The anatomy of a DQG certificate for trisilane (H₃SiSiH₂SiH₃) with Si–Si at 2.8 Å, (8e, 8o)

The model geometry is C2v, with these bond lengths in Å: Si1–Si2, Si2–Si3 2.31; Si1–H1, Si1–H2, Si3–H7, Si3–H8 1.47; Si1–H3, Si3–H6 1.46; Si2–H4, Si2–H5 1.47. Angles: Si3–Si2–Si1 116°, H4–Si2–Si1 109°, H3–Si1–Si2 114°, H1–Si1–Si2 112°. Dihedrals: H1–Si1–Si2–Si3 −59°, Si3–Si2–Si1–H3 180°, H4–Si2–Si1–H3 about −57°. From there Si1–Si2 and Si2–Si3 are set to 2.8 Å, the pieces moving rigidly. H is the Coulomb Hamiltonian of 8 electrons in the 8 natural orbitals of a ¹A₁ CASSCF/6-31G solution, with 21 inner orbitals (9 a₁, 2 a₂, 4 b₁, 6 b₂) kept full. This finite model is defined by its integrals in double precision, and its lower bounds say nothing about the continuum.

Orbitals (C2v labels; main atomic weights):
1 (b₂): σ(Si1–H3, Si3–H6); H3/H6 1s 50%, Si1/Si3 3p 35%
2 (a₁): σ(Si1–H3, Si3–H6); H3/H6 1s 51%, Si1/Si3 3p 35%
3 (a₁): σ(Si–Si); Si1/Si3 3p 36%, Si2 3p 34%
4 (b₂): σ(Si–Si); Si1/Si3 3p 45%, Si2 3p 44%
5 (a₁): σ*(Si–Si); Si1/Si3 3p 36%, Si2 3p 20%, Si2 3s 19%
6 (b₂): σ*(Si–Si); Si2 3p 53%, Si1/Si3 3p 28%
7 (a₁): σ*(Si1–H3, Si3–H6); Si1/Si3 3p 44%, H3/H6 1s 42%
8 (b₂): σ*(Si1–H3, Si3–H6); Si1/Si3 3p 44%, H3/H6 1s 44%

The determinant Φ with occupations |22220000⟩ lies at −871.2066 hartree. E is H's lowest singlet eigenvalue, in millihartree (mEh) from there, and −E will be called the correlation energy. Which spin and symmetry blocks of the D, Q and G conditions carry the lower bound, and which squares hold its slack?

Energy bounds are rounded outwards (lower ones down, upper ones up). The gaps and percentages that follow come from the printed numbers, except the channels' shares in Φ and Ψ, which are rounded to add up to 100%.

⟨H⟩ is linear in the one- and two-electron density matrices (the moments), so its minimum under conditions that every state obeys is a lower bound, here certified in interval arithmetic. The minimizing moments are called the optimum. With annihilators a, occupations n = a†a and their total N, ⟨B†B⟩ ≥ 0 for any linear combination B of monomials aa (D), a†a† (Q) or a†a (G). For aaa (T1) or a†aa (T2), the three-electron terms cancel in ⟨B†B + BB†⟩ ≥ 0. T2′ is ⟨B†B + CC†⟩ ≥ 0, where C is of type a†aa and B adds single annihilators to it. The moments are spin-invariant, and obey the sum rules ⟨X(N − 8)⟩ = ⟨XS_z⟩ = 0 for X = 1 or a†a. So the 8 electrons form 10 singlet and 18 triplet pairs, as do the 8 holes. The singlet operators are P(p,q) = (a_p↑a_q↓ + a_q↑a_p↓)/√2, P(p,p) = a_p↑a_p↓ and C(p,q) = (a†_p↑a_q↑ + a†_p↓a_q↓)/√2, and the triplets are represented by R(p,q) = a_p↑a_q↑ and M(p,q) = a†_p↑a_q↓. Each condition thus splits into a singlet and a triplet channel, which are matrices with a row for each operator.

Full CI (900 ¹A₁ functions) gives a state Ψ with the leading weights |22220000⟩ 0.926, |22111100⟩ 0.020, |22022000⟩ 0.011, |22200200⟩ 0.0083, |22202000⟩ 0.0077, |11220011⟩ 0.0075 and occupations 1.978, 1.978, 1.950, 1.942, 0.066, 0.044, 0.021, 0.021. Ψ proves E ≤ −64.1557 and is numerically exact, so a lower bound's gap to that is its own slack. DQG gives E ≥ −67.54 in 0.5 s, a gap of 3.3843 mEh, or 5.3% of the correlation energy.

The multipliers found write H − L = Σ w B†B, with L the bound and w ≥ 0 in mEh, up to the sum rules and the spin average. So in Φ the squares add up to −L = 67.54 mEh. These are the largest, with the leading terms of each normalized B (all such details are uncertified).
block | terms of B that annihilate Φ | its other terms | w | ⟨B†B⟩ in Φ | product
G singlet A₁ | 0.62 C(1,8) + 0.62 C(2,7) + 0.20 C(2,5) + … | 0.07 C(8,1) + 0.07 C(7,2) − 0.05 C(6,4) + 0.05 C(5,3) − 0.04 C(3,3) + … | 536 | 0.016 | 8.58
G singlet A₁ | 0.57 C(4,6) − 0.56 C(3,5) + 0.22 C(5,7) + … | 0.14 C(2,2) − 0.14 C(4,4) − 0.13 C(3,3) + 0.13 C(1,1) − 0.12 C(5,3) + … | 285 | 0.028 | 7.98
G triplet A₁ | 0.60 M(1,8) + 0.59 M(2,7) + 0.18 M(2,5) + … | −0.06 M(8,1) − 0.06 M(7,2) − 0.03 M(5,2) + 0.02 M(8,4) + 0.02 M(6,1) + … | 710 | 0.0097 | 6.89
G singlet B₂ | 0.64 C(2,8) + 0.63 C(1,7) + 0.22 C(1,5) + … | 0.07 C(8,2) + 0.07 C(7,1) + 0.03 C(5,4) + 0.03 C(5,1) − 0.02 C(6,2) + … | 549 | 0.012 | 6.59
That is 44% of the sum.

In Ψ they add up to the gap, and the bound would be exact if every B annihilated Ψ. These are the largest there.
block | terms of B that annihilate Φ | its other terms | w | ⟨B†B⟩ in Ψ | product
G singlet A₁ | 0.57 C(4,6) − 0.56 C(3,5) + 0.22 C(5,7) + … | 0.14 C(2,2) − 0.14 C(4,4) − 0.13 C(3,3) + 0.13 C(1,1) − 0.12 C(5,3) + … | 285 | 0.00096 | 0.274
G singlet B₂ | 0.44 C(1,2) + 0.44 C(7,8) + 0.44 C(2,1) + … | 0.03 C(5,4) − 0.02 C(6,3) + … | 1268 | 0.00020 | 0.254
G singlet A₁ | 0.54 C(3,5) + 0.48 C(4,8) + 0.47 C(4,6) + … | −0.15 C(3,3) + 0.09 C(4,4) + 0.04 C(2,2) + 0.04 C(5,3) + 0.03 C(8,4) + … | 64.5 | 0.0039 | 0.252
G singlet B₂ | 0.63 C(4,5) − 0.59 C(3,6) − 0.32 C(3,4) + … | 0.09 C(5,4) − 0.05 C(6,3) − 0.03 C(6,2) − 0.01 C(8,3) + … | 201 | 0.0011 | 0.221
That is 30% of the sum.

Each channel's share of those two sums, over all its squares before rounding, and the bound without it:
channel | rows | in Φ | in Ψ | E ≥ without it | factor on the gap
D singlet | 36 | 9% | 8% | −70.06 | ×1.74
D triplet | 28 | < 1% | 7% | −67.67 | ×1.04
Q singlet | 36 | 9% | 6% | −69.29 | ×1.52
Q triplet | 28 | < 1% | 2% | −67.56 | ×1.01
G singlet | 64 | 50% | 53% | −468 | ×119
G triplet | 64 | 32% | 24% | −74.36 | ×3.02

Without the G singlet, the optimum violates G, for example on orbitals 1, 2 [σ(Si1–H3, Si3–H6)], 3, 4 [σ(Si–Si)] and 7, 8 [σ*(Si1–H3, Si3–H6)]. Take B₁ = a†₇↓a₈↓, B₂ = a†₄↑a₃↑ and B₃ = a†₂↑a₁↑.
rounded mean of | Ψ | optimum
B₁†B₁ = (1−n₇↓)n₈↓ = n₈↓ − n₇↓n₈↓ | 0.011 | 0.321
B₂†B₂ = n₃↑(1−n₄↑) = n₃↑ − n₃↑n₄↑ | 0.028 | 0.319
B₃†B₃ = n₁↑(1−n₂↑) = n₁↑ − n₁↑n₂↑ | 0.011 | 0.309
B₁†B₂ = a†₈↓a₇↓a†₄↑a₃↑ = a†₄↑a†₈↓a₇↓a₃↑ | 0.000 | −0.251
B₁†B₃ = a†₈↓a₇↓a†₂↑a₁↑ = a†₂↑a†₈↓a₇↓a₁↑ | −0.005 | −0.283
B₂†B₃ = a†₃↑a₄↑a†₂↑a₁↑ = a†₂↑a†₃↑a₄↑a₁↑ | 0.000 | −0.307
For B = B₁ + B₂ + B₃, the last column gives ⟨B†B⟩ = 0.321 + 0.319 + 0.309 − 2×0.251 − 2×0.283 − 2×0.307 = −0.733, against 0.040 in Ψ.

Without the G triplet, the optimum violates G, for example on orbitals 3, 4 [σ(Si–Si)]. Take B₁ = a†₄↑a₃↓ and B₂ = a†₃↑a₄↓.
rounded mean of | Ψ | optimum
B₁†B₁ = n₃↓(1−n₄↑) = n₃↓ − n₃↓n₄↑ | 0.0181 | 0.0066
B₂†B₂ = (1−n₃↑)n₄↓ = n₄↓ − n₃↑n₄↓ | 0.0138 | 0.0061
B₁†B₂ = a†₃↓a₄↑a†₃↑a₄↓ = −a†₃↑a†₃↓a₄↓a₄↑ | −0.0129 | −0.0100
In the last column the cross term's size exceeds the Cauchy–Schwarz limit √(0.0066×0.0061) = 0.0063. For B = B₁ + B₂, ⟨B†B⟩ = 0.0066 + 0.0061 − 2×0.0100 = −0.0073, against 0.0061 in Ψ.

Without the D singlet, the optimum violates D, for example on orbitals 4 [σ(Si–Si)] and 6 [σ*(Si–Si)]. Take B₁ = a₄↓a₄↑ and B₂ = a₆↓a₆↑.
rounded mean of | Ψ | optimum
B₁†B₁ = n₄↑n₄↓ | 0.959 | 0.961
B₂†B₂ = n₆↑n₆↓ | 0.011 | 0.007
B₁†B₂ = a†₄↑a†₄↓a₆↓a₆↑ | −0.093 | −0.113
In the last column the cross term's size exceeds the Cauchy–Schwarz limit √(0.961×0.007) = 0.082. For B = B₁ + 6B₂, ⟨B†B⟩ = 0.961 + 36×0.007 − 12×0.113 = −0.143, against 0.239 in Ψ.

Without the Q singlet, the optimum violates Q, for example on orbitals 3 [σ(Si–Si)] and 5 [σ*(Si–Si)]. Take B₁ = a†₅↑a†₅↓ and B₂ = a†₃↑a†₃↓.
rounded mean of | Ψ | optimum
B₁†B₁ = (1−n₅↑)(1−n₅↓) = 1 − n₅↑ − n₅↓ + n₅↑n₅↓ | 0.955 | 0.959
B₂†B₂ = (1−n₃↑)(1−n₃↓) = 1 − n₃↑ − n₃↓ + n₃↑n₃↓ | 0.014 | 0.010
B₁†B₂ = a₅↓a₅↑a†₃↑a†₃↓ = a†₃↑a†₃↓a₅↓a₅↑ | −0.107 | −0.126
In the last column the cross term's size exceeds the Cauchy–Schwarz limit √(0.959×0.010) = 0.098. For B = B₁ + 6B₂, ⟨B†B⟩ = 0.959 + 36×0.010 − 12×0.126 = −0.193, against 0.175 in Ψ.

Without the D triplet, the optimum violates D, for example on orbitals 5, 6 [σ*(Si–Si)] and 7, 8 [σ*(Si1–H3, Si3–H6)]. Take B₁ = a₈↑a₇↑, B₂ = a₈↑a₅↑ and B₃ = a₆↑a₅↑.
rounded mean of | Ψ | optimum
B₁†B₁ = n₇↑n₈↑ | 0.00011 | 0.00501
B₂†B₂ = n₅↑n₈↑ | 0.00036 | 0.00289
B₃†B₃ = n₅↑n₆↑ | 0.00095 | 0.00247
B₁†B₂ = n₈↑a†₇↑a₅↑ | 0.00000 | −0.00100
B₁†B₃ = a†₇↑a†₈↑a₆↑a₅↑ | −0.00001 | 0.00217
B₂†B₃ = n₅↑a†₈↑a₆↑ | −0.00005 | 0.00183
For B = 2B₁ + 2B₂ − 3B₃, the last column gives ⟨B†B⟩ = 4×0.00501 + 4×0.00289 + 9×0.00247 − 8×0.00100 − 12×0.00217 − 12×0.00183 = −0.00217, against 0.01115 in Ψ.

Dropping a single symmetry block of G gives these lower bounds, and factors on the gap.
symmetry | rows | singlet | triplet
A₁ | 32 | −116.6 (×15.5) | −73.15 (×2.66)
B₂ | 32 | −302 (×70.3) | −72.24 (×2.39)

Adding three-index channels to DQG, one at a time:
added | rows | E ≥ | gap closed | seconds
T1 doublet | 168 | −65.045 | 74% | 1.1
T1 quartet | 56 | −66.96 | 17% | 0.7
T2′ doublet | 520 | −64.2105 | 98% | 5.4
T2′ quartet | 224 | −64.964 | 76% | 1.0
all four | 968 | −64.2100 | 98% | 8.3